Weighted clusters for a compass-type model on the J₁–J₂ diamond lattice, K = (1, 1, 0.5)

Spins 1/2 with Pauli matrices σ = (X, Y, Z) sit on the infinite J₁–J₂ diamond lattice. Its 3D cell has two sites (A1, A2), and A2(1,0,0) is A2 shifted by (1,0,0) cells. Each cell's 16 bonds form three symmetry classes:
class 1, K₁ = 1: x-bonds A1–A2, A1–A2(1,0,0), A1–A2(0,1,0), A1–A2(0,0,−1) (first neighbours, making a connected net)
class 2, K₂ = 1: x-bonds A1–A1(1,0,0), A1–A1(0,1,1), A2–A2(1,0,0), A2–A2(0,1,1) (second neighbours, making sheets)
class 3, K₃ = 0.5: y-bonds A1–A1(0,1,0), A1–A1(1,0,1), A2–A2(0,0,1), A2–A2(1,−1,0); z-bonds A1–A1(0,0,1), A1–A1(1,−1,0), A2–A2(0,1,0), A2–A2(1,0,1) (second neighbours, making separate nets)
H = Σ K σᵞᵢσᵞⱼ counts each bond once. Here γ is the bond's own axis. Bound the ground-state energy per site, e.

Bounds are rounded outwards (lower ones down, upper ones up). Unless stated otherwise, gaps and percentages come from the printed numbers.

Let k₁, k₂, k₃ be the means of ⟨σᵞσᵞ⟩ over each class. Then e = 2k₁ + 2k₂ + 2k₃. A symmetry that permutes the bonds' axes permutes X, Y and Z with them, by a rotation that includes time reversal if the permutation is odd. A site's half of its bonds splits by axis into anticommuting sums, with norms (4, 1, 1) at A1. Their squares add, so e ≥ −√(4² + 1² + 1²) ≥ −4.2427.

Any state bounds e from above. These repeat a unit along the given cell vectors, perhaps with commuting or disjoint gates on top, so that interval arithmetic can evaluate them on the infinite lattice.
optimized unit | repeated by | e ≤
four unentangled spins | (1,0,1) (1,−1,−1) (0,1,0) | −2 + 10⁻⁶
four spins with 32 commuting gates exp(−iθSᶻSᶻ), one a bond, in local axes | (1,0,1) (1,−1,−1) (0,1,0) | −2.0618
one 12-site cluster | (2,0,0) (1,−1,1) (0,1,2) | −2.0156
one 12-site cluster joined by three 4-site gates | (2,0,0) (1,−1,1) (0,1,2) | −2.0233

For Anderson's cluster bound, spread one cell's total couplings, 4 for k₁, 4 for k₂ and 4 for k₃, over the matching terms in a cluster, to make an operator W. Averaged over its symmetry copies, ⟨W⟩ = 2e in the ground state, so e ≥ λ/2 for its lowest eigenvalue λ. The weights can be tuned, and other terms added with weights that cancel over equivalent places, since neither changes that average. These are five of 38 clusters tried with tuned weights, each the best trade-off of bound and simplicity in its size range, except IV, picked as a weaker contrast:
I, a tetrahedron with two of its 34 neighbours: A1, A2, A1(0,−1,0), A1(0,0,1), A1(−1,0,0), A1(1,−1,1)
II, a tetrahedron with four of its 34 neighbours: A1, A2, A1(0,−1,0), A1(0,0,1), A1(−1,0,0), A1(1,−1,1), A1(1,−1,0), A1(1,0,1)
III, a tetrahedron with seven of its 34 neighbours: A1, A2, A1(0,−1,0), A1(0,0,1), A1(−1,0,0), A1(1,−1,1), A2(1,−1,0), A2(1,0,1), A1(1,−1,0), A1(1,0,1), A1(0,−1,1)
IV, A1 with four of its 16 neighbours and six further sites: A1, A2, A2(1,0,0), A2(0,1,0), A2(0,0,−1), A2(1,−1,0), A2(1,0,1), A2(0,1,−1), A2(−1,1,−1), A1(1,−1,1), A1(−1,1,−1)
V, a tetrahedron with ten of its 34 neighbours: A1, A1(1,0,0), A1(0,1,0), A1(0,0,−1), A2(1,0,0), A2(0,1,−1), A2(0,1,0), A2(0,0,−1), A2(1,1,0), A2(1,0,−1), A2, A2(2,0,0), A2(0,2,0), A2(0,0,−2)

The table has certified lower bounds on e, with the number of free weights in brackets. The gap is from a row's best bound to the best trial state's energy, relative to that energy's magnitude, 2.0618.
cluster | sites | bonds by class | equal weights | tuned weights | added pair terms | added four-site terms | gap | seconds
I | 6 | 4+2+6 | −2.4459 | −2.4009 (5) | −2.3886 (13) | −2.3875 (49) | 16% | 0.3
II | 8 | 4+5+10 | −2.5901 | −2.2857 (9) | −2.2621 (25) | not run | 9.7% | 0.6
III | 11 | 10+7+14 | −2.3485 | −2.2260 (16) | −2.2128 (66) | not run | 7.3% | 22
IV | 11 | 8+4+12 | −2.3866 | −2.3275 (3) | −2.3209 (11) | not run | 13% | 1
V | 14 | 16+10+20 | −2.2490 | −2.1675 (6) | −2.1659 (17) | not run | 5.0% | 28
On V, tuned weights close 44% of the gap from −2.2490 and added pair terms 0.85%. The 8 sites of II beat the 11 of IV by 0.0588.

Number the sites of V from 1 to 14. Each row's terms share its weight evenly.
for | terms | equal weight | mean in a ground state of that W | tuned weight
k₁ | 1–5, 2–5, 3–6, 4–6 | 1 | −0.003 | 0.98
k₁ | 1–7, 1–8, 2–9, 2–10, 3–7, 3–9, 4–8, 4–10 | 2 | −0.078 | 2.09
k₁ | 1–11, 2–12, 3–13, 4–14 | 1 | −0.113 | 0.93
k₂ | 1–2, 3–4 | 0.8 | −0.838 | 0.02
k₂ | 5–11, 5–12, 6–13, 6–14 | 1.6 | −0.815 | 1.43
k₂ | 7–8, 7–9, 8–10, 9–10 | 1.6 | −0.757 | 2.55
k₃ | 1–3, 1–4, 2–3, 2–4 | 0.8 | −0.368 | 0
k₃ | 5–7, 5–8, 5–9, 5–10, 6–7, 6–8, 6–9, 6–10 | 1.6 | −0.193 | 2.36
k₃ | 7–11, 7–13, 8–11, 8–14, 9–12, 9–13, 10–12, 10–14 | 1.6 | −0.273 | 1.64
Equal weights let k₃ be −0.368 on 1–3 but −0.193 on the equivalent 5–7. Tuning gives these two terms the weights 0 and 0.30, and both means become −0.196 in a mixture of the tuned W's lowest states. With these rounded weights, interval Cholesky factorization proves W ≥ −4.3354, so e ≥ −2.1677. The table's −2.1675 comes from a separate certificate, with the weights tuned to seven decimals.

That optimum still tells apart operators that the lattice makes equivalent. Added terms equalize the sets (a) and (b) in turn, each the best of up to four tried, using four of the eleven further free weights.
set | added terms | mean just before its turn | weight
(a) | X₁X₃, X₂X₃, X₁X₄, X₂X₄ | 0.076 | 0.021
(a) | X₅X₉, X₆X₇, X₆X₉, X₆X₁₀, X₅X₇, X₅X₈, X₆X₈, X₅X₁₀ | 0.007 | 0.1326
(a) | X₇X₁₃, X₈X₁₁, X₉X₁₂, X₁₀X₁₂, X₇X₁₁, X₉X₁₃, X₈X₁₄, X₁₀X₁₄ | 0.003 | −0.1536
(b) | Y₁Y₂, Y₃Y₄, Z₁Z₂, Z₃Z₄ | −0.014 | −0.0002
(b) | Y₅Y₁₂, Y₆Y₁₃, Y₅Y₁₁, Y₆Y₁₄, Z₅Z₁₂, Z₆Z₁₃, Z₅Z₁₁, Z₆Z₁₄ | 0.075 | 0.0434
(b) | Y₇Y₉, Y₇Y₈, Y₈Y₁₀, Y₉Y₁₀, Z₇Z₉, Z₇Z₈, Z₈Z₁₀, Z₉Z₁₀ | 0.030 | −0.0432
The nine earlier weights are now 0.9077, 2.239, 0.8533, 0.0101, 1.3565, 2.6334, 0.0009, 2.3213, 1.6778. With this rounding, W ≥ −4.3321, so e ≥ −2.1661, a gain of 0.0016. With unrounded weights, the two steps bring 60% and 40% of the gain. The table's −2.1659 comes from a separate certificate, with all 17 free weights tuned to seven decimals.

The best lower bound is the table's entry for V with added pair terms, whose certificate isn't printed. So −2.1659 ≤ e ≤ −2.0618, which is 0.0618 to 0.1659 below the unentangled state's −2.
uncertified mean | optimum of cluster V | best trial state | difference × coefficient in e
k₁ | −0.0375 | 0.0000 | 0.0750
k₂ | −0.8527 | −0.9698 | −0.2342
k₃ | −0.1927 | −0.0612 | 0.2630
The last column adds up to 0.1038, which differs from cluster V's gap of 0.1041 owing to rounding.

Retuning cluster III, without added terms, at other values of K₃ gives these bounds, beside its uncertified means:
K₃ | e ≥ | k₁ | k₂ | k₃
−0.1 | −2.0067 | −0.002 | −0.99 | 0.03
0.1 | −2.0067 | −0.002 | −0.99 | −0.03
0.3 | −2.0679 | −0.02 | −0.94 | −0.13
0.7 | −2.5032 | −0.15 | −0.53 | −0.40
0.9 | −2.8566 | −0.17 | −0.40 | −0.47
1.3 | −3.6739 | −0.18 | −0.26 | −0.54
Used as a trial state at another K₃, the original ground state has energy e + (4k₃)(K₃ − 0.5), which can't be below that row's bound. Since e ≤ −2.0618, K₃ = 0.9 gives k₃ ≥ (−2.8566 + 2.0618)/1.6 ≥ −0.497 and K₃ = 0.1 gives k₃ ≤ (−2.0067 + 2.0618)/(−1.6) ≤ −0.034.